The ground-state spin of V₁₀ as a gyroelongated square bipyramid

Sites 1…8 are V³⁺ (s = 1); sites 9, 10 are V⁴⁺ (s = 1/2). H = Σ J Sᵢ·Sⱼ over 24 bonds (model values, cm⁻¹):
J = 40 on 1–9, 2–9, 3–9, 4–9, 5–10, 6–10, 7–10, 8–10
J = 20 on 1–2, 1–4, 1–5, 1–6, 2–3, 2–6, 2–7, 3–4, 3–7, 3–8, 4–5, 4–8, 5–6, 5–8, 6–7, 7–8
Without diagonalizing, which total spin from 0 to 9 has the least energy E(S)? M is the total Sᶻ.

Bounds are rounded outwards (lower ones down, upper ones up) unless marked “about”. Differences and the percentage come from the printed bounds.

Lieb–Mattis fails on the loop 1–2–6–1, with its 3 antiferromagnetic bonds. A best collinear state turns 2, 4, 5, 7 down and frustrates 1–6, 1–9, 2–7, 3–8, 3–9, 4–5, 6–10, 8–10, for an energy −480 + 2×160 = −160 and |M| = 1. Others tie with it at |M| = 0.

S(A) sums the spins on the sites A, and a ⊗ b → c gives the sizes of two spins and of their sum. In a coupled state Sᵢ acts as gᵢS(A) (projection theorem), with g = 1 at first. Joining A to B adds the energy K times the product S(A)·S(B), where K = Σ J gᵢgⱼ over the bonds between them:
  Align S(1,3) to 2: g = 1/2.
  Align S(2,4) to 2: g = 1/2.
  Align S(5,7) to 2: g = 1/2.
  Align S(6,8) to 2: g = 1/2.
  S(5,7) with S(6,8), 2 ⊗ 2 → 2: product (6 − 6 − 6)/2 = −3, K = 4×20×(1/2)×(1/2) = 20, energy −60; g scales by 1/2 and 1/2.
  S(5,6,7,8) with S₁₀, 2 ⊗ 1/2 → 3/2: product (3.75 − 6 − 0.75)/2 = −1.5, K = 4×40×(1/4) = 40, energy −60; g scales by (6 − 1.5)/3.75 = 6/5 and −1/5.
  S(5,6,7,8,10) with S₉, 3/2 ⊗ 1/2 → 2: product (6 − 3.75 − 0.75)/2 = 0.75, K = 0, energy 0; g scales by (3.75 + 0.75)/6 = 3/4 and 1/4.
  S(1,3) with S(5…10), 2 ⊗ 2 → 2: product (6 − 6 − 6)/2 = −3, K = 4×20×(9/40)×(1/2) + 2×40×(1/4)×(1/2) = 19, energy −57; g scales by 1/2 and 1/2.
  S(1,3,5…10) with S(2,4), 2 ⊗ 2 → 0: product (0 − 6 − 6)/2 = −6, K = 4×20×(1/4)×(1/2) + 4×20×(9/80)×(1/2) + 2×40×(1/8)×(1/2) = 19.5, energy −117.
So min E ≤ −2×60 − 57 − 117 = −294, with S = 0. A matrix-product state certifies E(0) ≤ −305.5. Any sector with a lower bound above that is out.

Split H − (2340/23)M into solvable pieces and their symmetry images, whose minima add up to a lower bound. M′ is a piece's own M:
  (220/23) S₉·S(1,2,3,4) is least at 1/2 ⊗ 4 → 7/2: (220/23)×(−5/2) = −550/23; likewise S₁₀·S(5,6,7,8)
  (85/23) S(1,2,6)² − (340/23)M′ is least at spin 1: (85/23)×2 − (340/23)×1 = −170/23 [8 images]
  (145/23) S(1,2,9)² − (435/23)M′ is least at spin 1/2: (145/23)×(3/4) − (435/23)×(1/2) = −435/92 [8 images]
  (60/23) S(1,2)·S(6,9) − (150/23)M′ is least at 2 ⊗ 3/2 → 3/2: (60/23)×(−3) − (150/23)×(3/2) = −405/23 [8 images]
Bonds in several pieces get their full J: 290/23 + 170/23 = 20 on 1–2; 2×170/23 + 2×60/23 = 20 on 1–5; 2×290/23 + 220/23 + 2×60/23 = 40 on 1–9 (and bonds equivalent by symmetry). The pieces' fields total 2×435/23 + 3×340/23 + 3×150/23 = 2340/23 on 1…8; 4×435/23 + 4×150/23 = 2340/23 on 9, 10. Subtract the squares' s(s+1) terms, 9590/23. The sum is −2×550/23 − 8×170/23 − 8×435/92 − 8×405/23 − 9590/23 = −16160/23, so at M = S, E(S) ≥ −16160/23 + (2340/23)S. That reaches −305.5 at S ≈ 3.90, and excludes S ≥ 4.

A moment bound minimizes ⟨H⟩ requiring only ⟨O†O⟩ ≥ 0 for spin polynomials O of a given degree (at degree 3, scalars and vectors on connected sites), and that S² acts as S(S+1) in the moments used. Optimality adds two facts about a sector's lowest state: ⟨[H, Sᵢ·Sⱼ×Sₖ]⟩ = 0, and ⟨[O, [H, O]]⟩ ≥ 0 for O = Σ c Sᵢ·Sⱼ. Certified bounds on E(S) (costs are for S = 0), with a dash where one wasn't run:
S | multiplets | degree 1 (7 moments, <0.1 s) ≥ | degree 2 (88, <0.1 s) ≥ | + optimality (88, 0.1 s) ≥ | + degree 3 (705, 1 s) ≥ | trial ≤
0 | 323 | −440.01 | −315.85 | −314.36 | −308.73 | −305.50
1 | 835 | −425.46 | −302.08 | −300.50 | −295.37 | −290.21
2 | 1030 | −396.37 | −272.54 | – | – | –
3 | 910 | −352.73 | −227.83 | – | – | –
4 | 622 | −294.55 | −168.16 | – | – | –
The spins not listed are already excluded.

Degree 1 removes none; degree 2 removes S = 1, 2 and 3. E(0) is enclosed to 3.23 cm⁻¹ (1.1% of 305.5). So the ground state has S = 0. The lowest level of another spin lies between −295.37 + 305.5 = 10.13 and −290.21 + 308.73 = 18.52 cm⁻¹ higher. In H − hM, no higher spin crosses before h = 10.13 cm⁻¹, about 11 T at g = 2 (0.9337 cm⁻¹ per tesla).

Uncertified, symmetrized ⟨Sᵢ·Sⱼ⟩ at S = 0 in the last relaxation (trial state in brackets), for one bond of each symmetry class: −0.79 (−0.68) on 1–2, −0.45 (−0.49) on 1–5, −0.34 (−0.37) on 1–9.